Casimir bounds for Fe₇Mo as a sulfide-bridged trigonal prism with both ends capped

Sites 1, 2, 3, 5, 6, 8 are Fe³⁺ (s = 5/2); site 4 is Fe²⁺ (s = 2); site 7 is Mo³⁺ (s = 3/2). H = Σ J Sᵢ·Sⱼ over 15 bonds (model values, cm⁻¹):
J = 400 on 1–2, 1–3, 2–3, 5–6, 5–8, 6–8
J = 300 on 2–5, 3–6, 5–7, 6–7, 7–8
J = 150 on 1–4, 2–4, 3–4
J = 100 on 4–7
Bound E₀, the lowest of its 933,120 energies, by splitting H into solvable pieces.

Bounds, including those in the coupled state's steps, are rounded outwards (lower ones down, upper ones up). Gaps, the slack and its shares come from the printed numbers.

If H is a sum of pieces, E₀ is at least the sum of their lowest eigenvalues. S(A) sums the spins on the sites A, so S(A)² = Σ s(s+1) + 2Σ Sᵢ·Sⱼ. Two such spins of sizes a and b, coupled to c (written a ⊗ b → c), have S(A)·S(B) = [c(c+1) − a(a+1) − b(b+1)]/2. Images are under (2 3)(5 6).

Minimizing each bond, E₀ ≥ −6×400×(5/2)×(5/2 + 1) − 3×150×2×(5/2 + 1) − 2×300×(5/2)×(5/2 + 1) − 100×(3/2)×(2 + 1) − 3×300×(3/2)×(5/2 + 1) = −34575. That would need S₂·S(1,3,4,5) = −3×8.75 − 7 = −33.25, below its minimum −26.25.

A star is a site with some of its neighbours. A linear program shares the couplings among stars:
  100 S₂·S(1,3,4,5) ≥ −100×(5/2)×(19/2 + 1) = −2625; likewise S₃·S(1,2,4,6)
  200 S₅·S(2,6,7,8) ≥ −200×(5/2)×(9 + 1) = −5000; likewise S₆·S(3,5,7,8)
  100 S₇·S(4,5,6,8) ≥ −100×(3/2)×(19/2 + 1) = −1575
  150 S₁·S(2,3,4) ≥ −150×(5/2)×(7 + 1) = −3000
  50 S₂·S(1,3,4) ≥ −50×(5/2)×(7 + 1) = −1000; likewise S₃·S(1,2,4)
  200 S₈·S(5,6,7) ≥ −200×(5/2)×(13/2 + 1) = −3750
  50 S₁·S(2,3) ≥ −50×(5/2)×(5 + 1) = −750
  50 S₂·S(1,3) ≥ −50×(5/2)×(5 + 1) = −750; likewise S₃·S(1,2)
Pairs in several pieces get their full J: 150 + 100 + 3×50 = 400 on 1–2; 2×100 + 4×50 = 400 on 2–3; 100 + 50 = 150 on 2–4; 200 + 100 = 300 on 2–5, 5–7, 7–8; 2×200 = 400 on 5–6, 5–8 (and pairs equivalent by symmetry). So E₀ ≥ −2×2625 − 2×5000 − 1575 − 3000 − 2×1000 − 3750 − 750 − 2×750 = −27825. No weights do better: ⟨Sᵢ·Sⱼ⟩ = −7.5 on 1–2, 1–3, 2–3, 5–6, 5–8, 6–8; −5 on 1–4, 2–4, 3–4; −6.25 on 2–5, 3–6; −4.5 on 4–7; −3.75 on 5–7, 6–7, 7–8 obeys all such inequalities at this energy. But it makes S(1,2,3,4)² = 32.25 + 2×(−3×7.5 − 3×5) = −42.75, below its minimum 0.75.

Adding triangles and tetrahedra:
  75 S(1,2,3,4)² ≥ 75×(1/2)×(3/2) = 56.25
  150 S(5,6,7,8)² ≥ 0
  125 S(1,2,3)² ≥ 125×(1/2)×(3/2) = 93.75
  50 S(5,6,8)² ≥ 50×(1/2)×(3/2) = 37.5
  300 S₂·S₅ ≥ −300×(5/2)×(5/2 + 1) = −2625; likewise S₃·S₆
  100 S₄·S₇ ≥ −100×(3/2)×(2 + 1) = −450
Pairs in several pieces get their full J: 250 + 150 = 400 on 1–2, 2–3; 300 + 100 = 400 on 5–6, 5–8 (and pairs equivalent by symmetry). Subtract the squares' s(s+1) terms, 1200×8.75 + 75×6 + 150×3.75 = 11512.5. So E₀ ≥ 56.25 + 93.75 + 37.5 − 2×2625 − 450 − 11512.5 = −17025. Bicliques such as S(1,2)·S(3,4) gain nothing.

S(A)², S(B)² and S(A)·S(B) commute, so mixed pieces are solvable too, bonded or not:
  150 S₅·S(2,6,7,8) + 37.5 S(2,6,7,8)² is least at 5/2 ⊗ 5 → 5/2: 150×(−15) + 37.5×30 = −1125 [2 images]
  100 S₂·S(1,3,5) + 25 S(1,3,5)² is least at 5/2 ⊗ 9/2 → 2: 100×(−13.75) + 25×24.75 = −756.25 [2 images]
  −75 S₂·S(6,7,8) + 37.5 S(6,7,8)² is least at 5/2 ⊗ 5/2 → 5: −75×6.25 + 37.5×8.75 = −140.625 [2 images]
  150 S₄·S(1,2,3) + 100 S(1,2,3)² is least at 2 ⊗ 3/2 → 1/2: 150×(−4.5) + 100×3.75 = −300
  50 S₅·S(2,6,8) + 12.5 S(2,6,8)² is least at 5/2 ⊗ 9/2 → 2: 50×(−13.75) + 12.5×24.75 = −378.125 [2 images]
  −25 S₂·S(6,8) + 12.5 S(6,8)² is least at 5/2 ⊗ 2 → 9/2: −25×5 + 12.5×6 = −50 [2 images]
  −50 S₅·S(1,3) + 25 S(1,3)² is least at 5/2 ⊗ 2 → 9/2: −50×5 + 25×6 = −100 [2 images]
  100 S₄·S₇ ≥ −100×(3/2)×(2 + 1) = −450
Pairs in several pieces get their full J: 200 + 100 + 2×50 = 400 on 1–2; 50 − 50 = 0 on 1–5; 200 + 2×100 = 400 on 2–3; 150 + 100 + 50 = 300 on 2–5; 75 + 50 + 25 − 25 − 50 − 75 = 0 on 2–6; 75 − 75 = 0 on 2–7; 75 + 25 − 25 − 75 = 0 on 2–8; 2×150 + 2×50 = 400 on 5–6; 150 + 2×75 = 300 on 5–7; 150 + 2×75 + 50 + 2×25 = 400 on 5–8; 4×75 = 300 on 7–8 (and pairs equivalent by symmetry). Subtract the squares' s(s+1) terms, 1050×8.75 + 150×3.75 = 9750. So E₀ ≥ −2×1125 − 2×756.25 − 2×140.625 − 300 − 2×378.125 − 2×50 − 2×100 − 450 − 9750 = −15600.

Any state's mean energy bounds E₀ from above. A collinear state with 3, 4, 5, 8 down frustrates 1–2, 3–4, 5–8, 6–7 and gives −4×2500 − 2×1875 − 2×1125 − 2×750 − 300 + 750 + 1125 + 2×2500 = −10925. In a coupled state Sᵢ acts as gᵢS(A) (projection theorem), with g = 1 at first. Joining A to B adds the energy K times the product S(A)·S(B), where K = Σ J gᵢgⱼ over the bonds between them:
  S₇ with S₈, 3/2 ⊗ 5/2 → 1: product (2 − 3.75 − 8.75)/2 = −5.25, K = 300, energy −1575; g scales by (3.75 − 5.25)/2 = −3/4 and 7/4.
  S₅ with S(7,8), 5/2 ⊗ 1 → 5/2: product (8.75 − 8.75 − 2)/2 = −1, K = 300×(−3/4) + 400×(7/4) = 475, energy −475; g scales by (8.75 − 1)/8.75 = 31/35 and 4/35.
  S₃ with S(5,7,8), 5/2 ⊗ 5/2 → 5: product (30 − 8.75 − 8.75)/2 = 6.25, K = 0, energy 0; g scales by 1/2 and 1/2.
  S(3,5,7,8) with S₆, 5 ⊗ 5/2 → 5/2: product (8.75 − 30 − 8.75)/2 = −15, K = 300×(1/2) + 400×(31/70) + 300×(−3/70) + 400×(1/10) = 2480/7, energy −37200/7; g scales by (30 − 15)/8.75 = 12/7 and −5/7.
  S₂ with S(3,5,6,7,8), 5/2 ⊗ 5/2 → 1: product (2 − 8.75 − 8.75)/2 = −7.75, K = 400×(6/7) + 300×(186/245) = 27960/49, energy < −4422; g scales by 1/2 and 1/2.
  S(2,3,5,6,7,8) with S₄, 1 ⊗ 2 → 3: product (12 − 2 − 6)/2 = 2, K = 150×(1/2) + 150×(3/7) + 100×(−9/245) = 6645/49, energy 13290/49; g scales by (2 + 2)/12 = 1/3 and 2/3.
  S₁ with S(2…8), 5/2 ⊗ 3 → 1/2: product (0.75 − 8.75 − 12)/2 = −10, K = 400×(1/6) + 400×(1/7) + 150×(2/3) = 4700/21, energy −47000/21.
So E₀ ≤ −1575 − 475 − 37200/7 − 4422 + 13290/49 − 47000/21 < −13753, with S = 1/2.

method | certified E₀ | relative gap to −14677
15 bonds | ≥ −34575 | 136%
+ 74 stars | ≥ −27825 | 90%
+ 10 triangles and tetrahedra | ≥ −17025 | 16%
+ 9 bicliques | ≥ −17025 | 16%
14 pieces as above | ≥ −15600 | 6.3%
best mixed pieces found (0.4 s) | ≥ −15368 | 4.7%
SDP, ⟨O†O⟩ ≥ 0 for O linear in the spins (18 moments, <0.1 s) | ≥ −16815 | 15%
SDP, O quadratic (244 moments, 0.2 s) | ≥ −14957 | 1.9%
collinear | ≤ −10925 | 26%
coupled | ≤ −13753 | 6.3%
matrix-product state (80 multiplets kept, S = 1/2, 2 s) | ≤ −14677 | 0

Uncertified ⟨Sᵢ·Sⱼ⟩, averaged over images, in the matrix-product state (coupled state in brackets): −3.65 (−1.55) on 1–2, −2.44 (−6.67) on 1–4, −3.85 (−6.64) on 2–3, −0.16 (0.93) on 2–4, −7.11 (−6.69) on 2–5, −4.07 (−0.07) on 4–7, −3.86 (−6.64) on 5–6, −0.14 (0.70) on 5–7, −3.65 (−1.63) on 5–8, −1.94 (−5.25) on 7–8. The last split's slack, −14677 + 15600 = 923, divides among its pieces by how far their means in that state (from unrounded correlations) exceed their minima:
piece | mean | minimum | share with images
150 S₄·S(1,2,3) + 100 S(1,2,3)² | −21 | −300 | 30%
100 S₂·S(1,3,5) + 25 S(1,3,5)² | −694 | −756.25 | 13%
−50 S₅·S(1,3) + 25 S(1,3)² | −39 | −100 | 13%
150 S₅·S(2,6,7,8) + 37.5 S(2,6,7,8)² | −1066 | −1125 | 13%
−75 S₂·S(6,7,8) + 37.5 S(6,7,8)² | −83 | −140.625 | 12%
−25 S₂·S(6,8) + 12.5 S(6,8)² | −19 | −50 | 7%
50 S₅·S(2,6,8) + 12.5 S(2,6,8)² | −348 | −378.125 | 7%
100 S₄·S₇ | −407 | −450 | 5%